Closing an energy window from both sides: 8 electrons in 7 orbitals of aminocarbene with its N–C–H3 angle at 160°

Aminocarbene (CH₃N, SMILES [CH]N), with its N–C–H3 angle set to 160°. Bond lengths in Å: C–N 1.29; N–H4 1.03; N–H5 1.01. We keep 8 electrons in 7 delocalized RHF/def2-SVP orbitals, named by their main parts, and freeze the other 8. Filled in the mean field: 1 = σ(N–H4) + σ(N–H5), 2 = σ(N–H4) − σ(N–H5), 3 = π(C–N), 4 = sp(C). Empty: 5 = π*(C–N), 6 = σ*(N–H4) + σ*(N–H5), 7 = σ*(N–H4) − σ*(N–H5).

H = Σ h_pq E_pq + ½ Σ (pq|rs)(E_pq E_rs − δ_qr E_ps), where E_pq = a_p†a_q + b_p†b_q, and a and b annihilate up and down electrons. Our bounds are for this finite model, defined by these rounded integrals, with h_pq = h_qp, (pq|rs) = (qp|rs) = (rs|pq) and all others zero. Repulsion integrals under 10 were replaced by their mean field. All energies are in millihartree.
h11 = −4295, h22 = −3917, h33 = −3738, h44 = −2708, h55 = −2884, h66 = −2912, h77 = −3001, h16 = −579, h24 = −141, h27 = −592, h35 = 421, h46 = −12, h47 = −4
(11|11) = 700, (11|22) = 587, (11|33) = 524, (11|44) = 298, (11|55) = 355, (11|66) = 587, (11|77) = 566, (22|22) = 574, (22|33) = 500, (22|44) = 332, (22|55) = 371, (22|66) = 514, (22|77) = 556, (33|33) = 572, (33|44) = 356, (33|55) = 443, (33|66) = 448, (33|77) = 491, (44|44) = 518, (44|55) = 472, (44|66) = 276, (44|77) = 316, (55|55) = 559, (55|66) = 315, (55|77) = 359, (66|66) = 544, (66|77) = 518, (77|77) = 574
(12|12) = 134, (13|13) = 56, (14|14) = 17, (15|15) = 21, (16|16) = 123, (17|17) = 47, (23|23) = 21, (24|24) = 42, (26|26) = 61, (27|27) = 127, (35|35) = 102, (36|36) = 24, (37|37) = 14, (45|45) = 30, (46|46) = 14, (47|47) = 26, (56|56) = 11, (67|67) = 116
(11|16) = 133, (11|24) = 82, (11|27) = 85, (11|35) = −136, (11|47) = −24, (22|16) = 73, (22|24) = 56, (22|27) = 96, (22|35) = −98, (22|47) = −14, (33|16) = 116, (33|24) = 16, (33|27) = 126, (33|35) = −95, (33|47) = 12, (44|16) = 23, (44|24) = −65, (44|27) = 30, (44|35) = 60, (44|46) = 12, (44|47) = 56, (55|16) = 62, (55|24) = −47, (55|27) = 71, (55|35) = 50, (55|46) = 10, (55|47) = 50, (66|16) = 77, (66|24) = 71, (66|27) = 39, (66|35) = −107, (66|47) = −33, (77|16) = 70, (77|24) = 57, (77|26) = 11, (77|27) = 97, (77|35) = −103, (77|47) = −18
(12|14) = 46, (12|26) = −42, (12|46) = −23, (12|67) = 107, (13|15) = −33, (13|36) = 30, (13|56) = −22, (14|26) = −19, (14|46) = −10, (14|67) = 40, (15|36) = −19, (15|56) = 14, (16|27) = 92, (16|35) = −52, (16|47) = 23, (17|26) = 46, (17|46) = 20, (17|67) = −31, (23|37) = 13, (24|35) = −43, (24|47) = −26, (26|46) = 26, (26|67) = −59, (27|35) = −45, (27|47) = 27, (34|45) = 12, (35|47) = 19, (36|56) = −16, (46|67) = −31

We want a narrow window on the energy E of the lowest singlet. Is the lower bound or the trial state more at fault? The variational 2-RDM (two-electron reduced density matrix) lower bound, or bootstrap, is a semidefinite program. Its unknowns are the one- and two-body moments (expectation values), and it minimizes ⟨H⟩ under conditions that the true state meets. The moments that it finds, the minimizer, need not be those of any state. They can be taken real, and averaged over spin rotations and the changes of orbitals' signs that leave H unchanged. We start with the sum rules ⟨N⟩ = 8, ⟨E_pq N⟩ = 8⟨E_pq⟩ and ⟨S²⟩ = 0, and with ⟨O†O⟩ ≥ 0 for every O that removes two electrons (the P condition), adds two (Q) or moves one (G). At each step we try further conditions, going on to larger ones, up to a limit, if none gains much. We shortlist them by their results, and from that list keep the cheapest that gains at least nine tenths as much as the best. We then try some larger trial states, and take the smallest that would gain more than that condition did. As if full CI were out of reach, we allow at most 416 coefficients.

For orbital 1, say, α1 = a1†a1, β1 = b1†b1, α1′ = 1 − α1, n1 = E11, m1 = 2 − n1, S1 is its spin, and z1, s1 and d1 project on zero, single and double occupation. A configuration lists the number of electrons in each orbital. The upper bound comes from a cheap configuration-interaction (CI) trial state, here CI in the configurations 2222000, 1122011, 2202200, 2022002, 0222020, 2112101, 1212110, 2220200 and 2022020, at −17152.400. Its main configurations, with their weights rounded down, are 2222000 96.7%, 2202200 0.78%, 2220200 0.74%, 1122011 0.51%, 2022002 0.40%, 0222020 0.29%. We start from the minimizer's likeliest configuration, and add others, now and later, in order of their gains in perturbation theory. Numbers are computed in floating point unless they are called proved. Proved bounds are rounded outwards. Unproved energies and gains can be off by 1 in their last digit, as we round them so that they add up. Working uses the printed numbers, an expectation value given without working uses the unrounded moments, and a 0 may be a small number rounded.

Step 1. P, Q and G give −17173.796, which leaves a gap of 21.396. We show a few of the moments, rounded, in units of 10⁻⁴. We mostly pick ones that differ a lot from the trial state's, or that a test below depends on.
moment | meaning | trial state | minimizer
m4 | holes in sp(C) | 149 | 470
n5 | electrons in π*(C–N) | 345 | 815
z2 | orbital 2 empty | 53 | 96
m2n7 | holes in orbital 2 times electrons in orbital 7 | 231 | 416
m4n7 | holes in sp(C) times electrons in orbital 7 | 0 | 293
S2·S3 | spin correlation of orbital 2 and π(C–N) | −1 | 41
E53E74 | electrons from π(C–N) to π*(C–N) and from sp(C) to orbital 7 | 0 | −1866
Against the trial state, the minimizer changes the terms of H that move no electrons by +31.28. Among the others, it saves most on moving two electrons from π(C–N) and sp(C) to π*(C–N) and orbital 7 (−7.09), then an electron from π(C–N) to π*(C–N) (−5.76), then two electrons from orbital 1 and π(C–N) to π*(C–N) and orbital 6 (−5.48).
With K = n5 + n6 + n7 electrons excited, ⟨K(K − 1)⟩/⟨K⟩ would be 1 for double excitations alone. It is 1.00 in the trial state and 2.13 in the minimizer, whose excitations come in larger bunches.

Erdahl's T1 condition is ⟨O†O + OO†⟩ ≥ 0 for any sum O of products of three annihilators. The three-body terms cancel. T2 is like T1, but for products of a creator followed by two annihilators. The negative eigenvalues of the whole T1 matrix, over spin orbitals, add up to −2663 in those units, with most weight on products of the orbitals 247 (8%), 455 (5%), 136 (5%) and 346 (5%). Those of T2 add up to −14860, led by 5†27 (3%), 5†36 (3%), 3†45 (2%) and 7†36 (2%).

To find the numbered tests, we scan thousands of simple inequalities at the minimizer, and pick a few that it breaks, favouring short ones with a large estimated gain.

(1) The spin of π(C–N) can couple to orbital 2 only while that holds one electron, and S2·S3 is −¾ in a singlet and ¼ in a triplet. So S2·S3 ≤ ¼ s2.
⟨¼ s2 − S2·S3⟩ = ¼(54) − 41 = −27.5, which is impossible. The trial state gives 18.8. Mixing in 27.5/46.3 ≈ 59% of the trial state would repair it, so alone it can close at most that much of the gap.

(2) An odd number of electrons in orbitals 2, 4 and 7 leaves a net spin. With Y = m2 + m4 − n7 − 1 and T = S2 + S4 + S7, Y + 2Tz is odd, so its square is at least 1, and averaging over rotations gives 3Y² + 4T² ≥ 3.
⟨Y²⟩ = ⟨1 − m2 − m4 + 3 n7 + 2 z2 + 2 z4 + 2 d7 + 2 m2m4 − 2 m2n7 − 2 m4n7⟩ = 10000 − 246 − 470 + 3(294) + 2(96) + 2(134) + 2(91) + 2(160) − 2(416) − 2(293) = 9710
⟨T²⟩ = ⟨¾ s2 + ¾ s4 + ¾ s7 + 2 S2·S4 + 2 S2·S7 + 2 S4·S7⟩ = ¾(54) + ¾(202) + ¾(111) + 2(−7) + 2(−26) + 2(−89) ≈ 31
⟨3Y² + 4T² − 3⟩ = 3(9710) + 4(31) − 30000 = −746, which is impossible. The trial state gives 179.

T2′ extends T2 by letting each of its two squares add its own single annihilators, on any of the same orbitals, to O. Braces limit O to some orbitals. Three sets in braces give the orbitals for each of O's three factors. Doublet or quartet limits O to that spin. We can ask that a few orbitals have a positive reduced density matrix, with only the electron numbers and spins that the other orbitals can complete. Its higher moments are new unknowns, shared with any other condition on those orbitals.
A condition's cost is its number of Lagrange multipliers: one for an equation or inequality, and r(r + 1)/2 for each spin block with r rows, which makes 3724 for P, Q and G. Its least eigenvalue is that of its matrix at the current minimizer, in the moments' units, with a row for each distinct product of operators. Its gain is the rise in the bound when we add it and solve again. A density matrix has a row for each allowed state. Higher moments are chosen to make the least eigenvalue as large as possible, even where kept conditions share them.
To search for good orbitals for a type of condition, we estimate the gains of many choices, solve with up to three of the most promising, and list the best. Other candidates may just take the orbitals of a numbered test. In all we solve with 15 conditions, and list 7.
condition | cost | least eigenvalue | gain
(1) alone | 1 | – | 0.192
density matrix of {2,3} | 15 | −14 | 0.192
T2′ on {2,3} | 81 | −44 | 0.156
density matrix of {3,4,5} | 105 | −3.3 | 0.759
density matrix of {2,4,7} | 105 | −2.6 | 0.497
quartet T1 on {1,2,3,4,6,7} | 210 | −40 | 0.804
doublet T1 on {4,7}{2,3,4,5}{2,3,5,7} | 528 | −74 | 1.618
We keep doublet T1 on {4,7}{2,3,4,5}{2,3,5,7}, and the gap falls to 19.778.

We can also lower the upper bound. The trial state has 12 coefficients, one for each spin-adapted configuration, and we try some with more.
trial state | coefficients | fall in energy
the same CI with 2211101 and 2121002 added | 15 | 2.675
CISD (up to two electrons moved from 2222000) | 91 | 8.728
multireference CISD (up to two electrons moved from 2222000 or 2202200) | 148 | 9.667
multireference CISD (up to two electrons moved from 2222000, 2202200 or 2220200) | 190 | 10.087
We move to the same CI with 2211101 and 2121002 added, at −17155.075, and the gap falls to 17.103.

Step 2.
moment | meaning | trial state | minimizer
m4 | holes in sp(C) | 170 | 422
n5 | electrons in π*(C–N) | 354 | 725
n6n7 | electrons in orbital 6 times electrons in orbital 7 | 52 | 218
S4·S7 | spin correlation of sp(C) and orbital 7 | −12 | −72
E53 | an electron from π(C–N) to π*(C–N) | 0 | 800
⟨K(K − 1)⟩/⟨K⟩ is 1.88, against 1.00 in the trial state.

The negative eigenvalues of T1 add up to −1894, led by 157 (9%), 247 (8%), 346 (6%) and 356 (6%). Those of T2 add up to −9955, led by 7†36 (3%), 5†36 (2%), 3†17 (2%) and 4†16 (2%).

(3) An odd number of electrons in sp(C) leaves a net spin. With Y = m4 − 1 and T = 2 S2 + S4 + 2 S7, Y + 2Tz is odd, so 3Y² + 4T² ≥ 3.
⟨Y²⟩ = ⟨1 − m4 + 2 z4⟩ = 10000 − 422 + 2(122) = 9822
⟨T²⟩ = ⟨3 s2 + ¾ s4 + 3 s7 + 4 S2·S4 + 8 S2·S7 + 4 S4·S7⟩ = 3(66) + ¾(177) + 3(130) + 4(−24) + 8(−32) + 4(−72) ≈ 81
⟨3Y² + 4T² − 3⟩ = 3(9822) + 4(81) − 30000 = −210, which is impossible. The trial state gives 734. So alone it can close at most 210/944 ≈ 22% of the gap.

(4) This tests the amplitude for moving a pair from orbital 6 to orbital 7 with the T2 operators u = E71a6, v = E61a7 and w = E67a1, writing (u,v) for ⟨u†v + vu†⟩.
(u,u) = ⟨n6 − ½ m1n6 + ½ m1n7 − ½ n6n7 − 2 S1·S7⟩ = 267 − ½(317) + ½(190) − ½(218) − 2(34) = 26.5
(v,v) = ⟨n7 + ½ m1n6 − ½ m1n7 − ½ n6n7 − 2 S1·S6⟩ = 294 + ½(317) − ½(190) − ½(218) − 2(−24) = 296.5
(w,w) = ⟨n7 + ½ m1n6 − ½ m1n7 − ½ n6n7 − 2 S6·S7⟩ = 294 + ½(317) − ½(190) − ½(218) − 2(−25) = 298.5
(u,v) = ⟨−½ E76²⟩ = −½(105) = −52.5
(u,w) = ⟨−½ E76²⟩ = −½(105) = −52.5
(v,w) = ⟨−½ n7 − ¼ m1n6 + ¼ m1n7 + ¼ n6n7 + S1·S6 − S1·S7 + S6·S7⟩ = −½(294) − ¼(317) + ¼(190) + ¼(218) + (−24) − 34 + (−25) ≈ −207
For O = 2u + v + w, (O,O) = 4(26.5) + 296.5 + 298.5 + 4(−52.5) + 4(−52.5) + 2(−207) = −133, which is impossible. The trial state gives 184. So alone it can close at most 133/317 ≈ 42% of the gap.

We solve with 14 conditions, and list 9.
condition | cost | least eigenvalue | gain
(4) alone | 1 | – | 0.103
(3) alone | 1 | – | 0.023
(3) for every choice of orbitals | 105 | – | 0.023
quartet T1 on {1,2,3,4,6,7} | 210 | −34 | 0.699
T1 on {1,2}{6,7}{2,4,6,7} | 289 | −34 | 1.077
T2 on {1,6,7} | 423 | −16 | 0.124
T2′ on {1,2,4} | 606 | −24 | 0.219
quartet T1 | 630 | −35 | 1.806
doublet T1 on {3,5}{1,4,6}{2,4,6,7} | 820 | −57 | 1.633
We keep quartet T1, and the gap falls to 15.297.

trial state | coefficients | fall in energy
the same CI with 1221011, 2212100, 2121020 and 0222002 added | 20 | 4.531
CI with no singly occupied orbital (DOCI) | 35 | −19.889
multireference CISD (up to two electrons moved from 2222000, 2202200 or 2220200) | 190 | 7.412
CISDT (up to three electrons moved from 2222000) | 255 | 6.633
We move to the same CI with 1221011, 2212100, 2121020 and 0222002 added, at −17159.606, and the gap falls to 10.766.

Step 3.
moment | meaning | trial state | minimizer
m4 | holes in sp(C) | 175 | 396
n5 | electrons in π*(C–N) | 405 | 672
z2 | orbital 2 empty | 52 | 98
E72² | a pair from orbital 2 to orbital 7 | −1215 | −1620
E62E64 | electrons from orbital 2 to orbital 6 and from sp(C) to orbital 6 | −372 | −665
Against the trial state, the minimizer changes the terms of H that move no electrons by +18.85. Among the others, it saves most on moving a pair from orbital 2 to orbital 7 (−5.14), then two electrons from orbital 1 and π(C–N) to π*(C–N) and orbital 6 (−3.55), then an electron from π(C–N) to π*(C–N) (−2.98).
⟨K(K − 1)⟩/⟨K⟩ is 1.97, against 0.97 in the trial state.

The negative eigenvalues of T1 add up to −847, led by 167 (5%), 267 (5%), 456 (5%) and 166 (4%). Those of T2 add up to −7140, led by 5†35 (2%), 3†45 (2%), 3†17 (2%) and 5†46 (2%).

(5) This tests the amplitude for moving two electrons from orbitals 2 and 6 to orbitals 1 and 7 with the T2 operators u = b2†a2a6, v = b2†a1a7 and w = b6†a2a4.
(u,u) = ⟨α2β2′α6 + α2′β2α6′⟩ = ⟨½ m2 − z2 + ⅔ S2·S6⟩ = 31
(v,v) = ⟨α1β2′α7 + α1′β2α7′⟩ = ⟨½ m1 − ¼ m1m2 − ¼ m1n7 + ¼ m2n7 + ⅓ S1·S2 + ⅓ S1·S7 + ⅓ S2·S7⟩ = 112
(w,w) = ⟨α2α4β6′ + α2′α4′β6⟩ = ⟨1 − ½ m2 − ½ m4 − ½ n6 + ¼ m2m4 + ¼ m2n6 + ¼ m4n6 + ⅓ S2·S4 + ⅓ S2·S6 + ⅓ S4·S6⟩ = 9700
(u,v) = ⟨a1†a7†a6a2⟩ = ⟨⅙ E12E76 − ⅙ E72E16⟩ = −70
(u,w) = ⟨−a6†b6†b2a4⟩ = ⟨−½ E62E64⟩ = 332
(v,w) = 0
For O = 20u + 11v − w, (O,O) = 400(31) + 121(112) + 9700 + 440(−70) − 40(332) − 22(0) = −8428, which is impossible. The trial state gives 7154.

We solve with 25 conditions, and list 9. From a long list like this one we also drop some at random, but never the best of all.
condition | cost | least eigenvalue | gain
(5) with any coefficients | 6 | −18 | 0.226
quartet T1 on {1,2,3,4,5,6} | 210 | 0.10 | 0.000
T2 on {2,6}†{1,2}{4,6,7} | 378 | −19 | 0.270
doublet T1 on {3,5}{1,4,6}{2,4,6,7} | 820 | −33 | 0.606
density matrix of {2,3,4,5} | 902 | −0.99 | 1.287
doublet T1 on {2,7}{1,2,6}{2,3,4,5,6,7} | 1225 | −22 | 0.941
T1 on {1,6}{2,6,7}{3,4,5,6,7} | 1271 | −21 | 0.975
T2′ on {2,3,4}†{6,7}{1,2,3,4} | 2130 | −24 | 0.452
T1 on {1,2,3,4,6,7} | 2695 | −23 | 1.236
We keep the density matrix of {2,3,4,5}, and the gap falls to 9.479.

trial state | coefficients | fall in energy
the same CI with 2220002, 2202020, 1102211 and 2220020 added | 25 | 1.158
CI with a fixed number of electrons in each group of orbitals (2 in {1,6}, 2 in {2,7}, 2 in {3}, 2 in {4,5}) | 37 | −24.661
CISD (up to two electrons moved from 2222000) | 91 | 1.522
multireference CISD (up to two electrons moved from 2222000 or 2202200) | 148 | 2.461
We move to CISD (up to two electrons moved from 2222000), at −17161.128, and the gap falls to 7.957.

Step 4.
moment | meaning | trial state | minimizer
d6 | orbital 6 doubly occupied | 52 | 94
m4 | holes in sp(C) | 195 | 362
n5 | electrons in π*(C–N) | 413 | 628
S3·S6 | spin correlation of π(C–N) and orbital 6 | 6 | 20
E72² | a pair from orbital 2 to orbital 7 | −1203 | −1557
⟨K(K − 1)⟩/⟨K⟩ is 1.87, against 0.96 in the trial state.

The negative eigenvalues of T1 add up to −682, led by 267 (6%), 456 (5%), 167 (4%) and 157 (4%). Those of T2 add up to −5577, led by 6†16 (2%), 5†35 (2%), 6†67 (2%) and 4†16 (2%).

(6) The spin of π(C–N) can couple to orbital 6 only while that holds one electron. So S3·S6 ≤ ¼ s6.
⟨¼ s6 − S3·S6⟩ = ¼(60) − 20 = −5, which is impossible. The trial state gives 16.

We solve with 9 conditions, and list 6.
condition | cost | least eigenvalue | gain
density matrix of {3,6} | 15 | −2.8 | 0.010
(6) for every choice of orbitals | 42 | – | 0.012
doublet T1 on {1,6,7}{2,4,7}{1,2,4,6} | 666 | −22 | 0.855
T1 on {1,2,3,4,6,7} | 2695 | −24 | 1.165
T1 on {2,6,7}{1,3,4,6}{1,2,3,4,5,7} | 3951 | −24 | 1.774
T2 on {2,4,6,7}†{4,6,7}{1,2,4,6,7} | 4236 | −32 | 0.840
We keep T1 on {2,6,7}{1,3,4,6}{1,2,3,4,5,7}, and the gap falls to 6.183.

trial state | coefficients | fall in energy
the same CI with 1102211, 0022022 and 2002202 added | 95 | 0.649
the same CI with 1102211, 0022022, 2002202, 1012112, 0202220, 0112121, 2102201 and 1202210 added | 102 | 1.195
CI with at most two singly occupied orbitals | 245 | −22.841
CISDT (up to three electrons moved from 2222000) | 255 | 0.580
The condition gained more, so the trial state stays.

Step 5.
moment | meaning | trial state | minimizer
m4 | holes in sp(C) | 195 | 342
n5 | electrons in π*(C–N) | 413 | 593
m3n5 | holes in π(C–N) times electrons in π*(C–N) | 458 | 603
E31² | a pair from orbital 1 to π(C–N) | 31 | 88
E72² | a pair from orbital 2 to orbital 7 | −1203 | −1404
Against the trial state, the minimizer changes the terms of H that move no electrons by +12.14. Among the others, it saves most on moving a pair from orbital 2 to orbital 7 (−2.56), then two electrons from orbital 1 and π(C–N) to π*(C–N) and orbital 6 (−2.23), then a pair from π(C–N) to π*(C–N) (−1.66).
⟨K(K − 1)⟩/⟨K⟩ is 1.71, against 0.96 in the trial state.

The negative eigenvalues of T1 add up to −235, led by 355 (11%), 457 (6%), 255 (4%) and 455 (4%). Those of T2 add up to −2600, led by 3†35 (2%), 3†17 (2%), 1†35 (2%) and 5†35 (2%).

(7) This tests the amplitude for moving a pair from orbital 1 to π(C–N) with the T2 operators u = b1†a3a5, v = b1†a1a6 and w = b3†a1a5.
(u,u) = ⟨β1′α3α5 + β1α3′α5′⟩ = ⟨½ m3 − ¼ m1m3 + ¼ m1n5 − ¼ m3n5 + ⅓ S1·S3 + ⅓ S1·S5 + ⅓ S3·S5⟩ = ½(362) − ¼(91) + ¼(125) − ¼(603) + ⅓(−17) + ⅓(10) + ⅓(−83) = 8.75
(v,v) = ⟨α1β1′α6 + α1′β1α6′⟩ = ⟨½ m1 − z1 + ⅔ S1·S6⟩ = ½(170) − 44 + ⅔(−24) = 25
(w,w) = ⟨α1β3′α5 + α1′β3α5′⟩ = ⟨½ m1 − ¼ m1m3 − ¼ m1n5 + ¼ m3n5 + ⅓ S1·S3 + ⅓ S1·S5 + ⅓ S3·S5⟩ = ½(170) − ¼(91) − ¼(125) + ¼(603) + ⅓(−17) + ⅓(10) + ⅓(−83) ≈ 152
(u,v) = ⟨a1†a6†a5a3⟩ = ⟨⅙ E13E65 − ⅙ E63E15⟩ = ⅙(21) − ⅙(9) = 2
(u,w) = ⟨−a3†b3†b1a1⟩ = ⟨−½ E31²⟩ = −½(88) = −44
(v,w) = ⟨−a6†b3†b1a5⟩ = ⟨−⅓ E31E65 − ⅙ E61E35⟩ = −⅓(197) − ⅙(−171) ≈ −37
For O = 3u + v + w, (O,O) = 9(8.75) + 25 + 152 + 6(2) + 6(−44) + 2(−37) ≈ −70, which is impossible. The trial state gives 82.

We solve with 11 conditions, and list 8.
condition | cost | least eigenvalue | gain
T2 on {1,3}†{1,3}{5,6} | 172 | −7.8 | 0.044
T2′ on {1,3,5} | 606 | −4.0 | 0.007
density matrix of {1,3,5,6} | 902 | −0.71 | 0.701
T1 on {1,2,3,4,6,7} | 2695 | −5.2 | 0.165
T1 on {5,6,7}{1,2,3,4,5,7}{1,2,3,4,6,7} | 4774 | −9.5 | 0.127
all of T1 | 6958 | −27 | 1.171
T2′ on {1,2,4,6,7} | 10455 | −30 | 0.969
T2 on {1,2,3,5,6}†{1,2,3,5}{3,5,6,7} | 12015 | −20 | 0.509
The last addition has cut the gain of T1 on {1,2,3,4,6,7} from 1.165 to 0.165. We keep all of T1, and the gap falls to 5.012.

trial state | coefficients | fall in energy
the same CI with 1102211, 0022022 and 2002202 added | 95 | 0.649
the same CI with 1102211, 0022022, 2002202, 1012112, 0202220, 0112121, 2102201 and 1202210 added | 102 | 1.195
multireference CISD (up to two electrons moved from 2222000, 2202200 or 2220200) | 190 | 1.359
CISDT (up to three electrons moved from 2222000) | 255 | 0.580
We move to the same CI with 1102211, 0022022, 2002202, 1012112, 0202220, 0112121, 2102201 and 1202210 added, at −17162.323, and the gap falls to 3.817.

Step 6.
moment | meaning | trial state | minimizer
m4 | holes in sp(C) | 193 | 338
n5 | electrons in π*(C–N) | 436 | 586
m4n5 | holes in sp(C) times electrons in π*(C–N) | 286 | 534
E72² | a pair from orbital 2 to orbital 7 | −1249 | −1376
E51E63 | electrons from orbital 1 to π*(C–N) and from π(C–N) to orbital 6 | 75 | 351
⟨K(K − 1)⟩/⟨K⟩ is 1.52, against 0.99 in the trial state.

The whole T1 matrix has hardly any negative part. The negative eigenvalues of T2 add up to −1211, led by 3†35 (3%), 1†35 (3%), 1†16 (2%) and 3†17 (2%).

We solve with 4 conditions, and list 3.
condition | cost | least eigenvalue | gain
density matrix of {1,3,5,6} | 902 | −0.47 | 0.373
T2′ on {1,2,4,6,7} | 10455 | −19 | 0.575
T2′ on {1,2,3,4,5,6,7}†{1,2,3,5,6,7}{1,2,3,5,6,7} | 41076 | −30 | 1.942
We keep T2′ on {1,2,3,4,5,6,7}†{1,2,3,5,6,7}{1,2,3,5,6,7}, and the gap falls to 1.875.

trial state | coefficients | fall in energy
the same CI with 1120211, 2020202 and 0220220 added | 106 | 0.241
the same CI with 1120211, 2020202, 0220220, 2210102, 0121022, 2201201, 2120201 and 2111120 added | 112 | 0.466
multireference CISD (up to two electrons moved from 2222000, 2202200 or 2220200) | 190 | 0.164
The condition gained more, so the trial state stays.

We stop here, as the conditions have grown too costly.

These six additions cost 54045. Leaving out each addition in turn would lose 0.000, 0.000, 0.102, 0.000, 0.105 and 1.942. So T1 on {2,6,7}{1,3,4,6}{1,2,3,4,5,7}, for one, could now be dropped. For comparison, with the last trial state, P, Q and G would leave 4.274 with all of T1 at a cost of 6958, or 1.159 with all of T2′ at a cost of 74781.

For the conditions that we kept, the Lagrange multipliers write H as a constant plus terms with nonnegative expectation values (a sum-of-squares certificate, too long to print). Rounding them and the trial state, checking in exact arithmetic and rounding the result outwards proves −17164.199 ≤ E ≤ −17162.323.
Evaluating the certificate in the trial state shows where the remaining gap is, rounded so as to add up: 0.077 in P, 0.162 in Q, 0.424 in G, 0.014 in quartet T1, 0.096 in the density matrix of {2,3,4,5}, 0.217 in all of T1 and 0.885 in T2′ on {1,2,3,4,5,6,7}†{1,2,3,5,6,7}{1,2,3,5,6,7}. The other conditions have under 0.001 each. Full CI, which is affordable here, gives −17163.278, so 0.955 of the gap is the trial state's own error.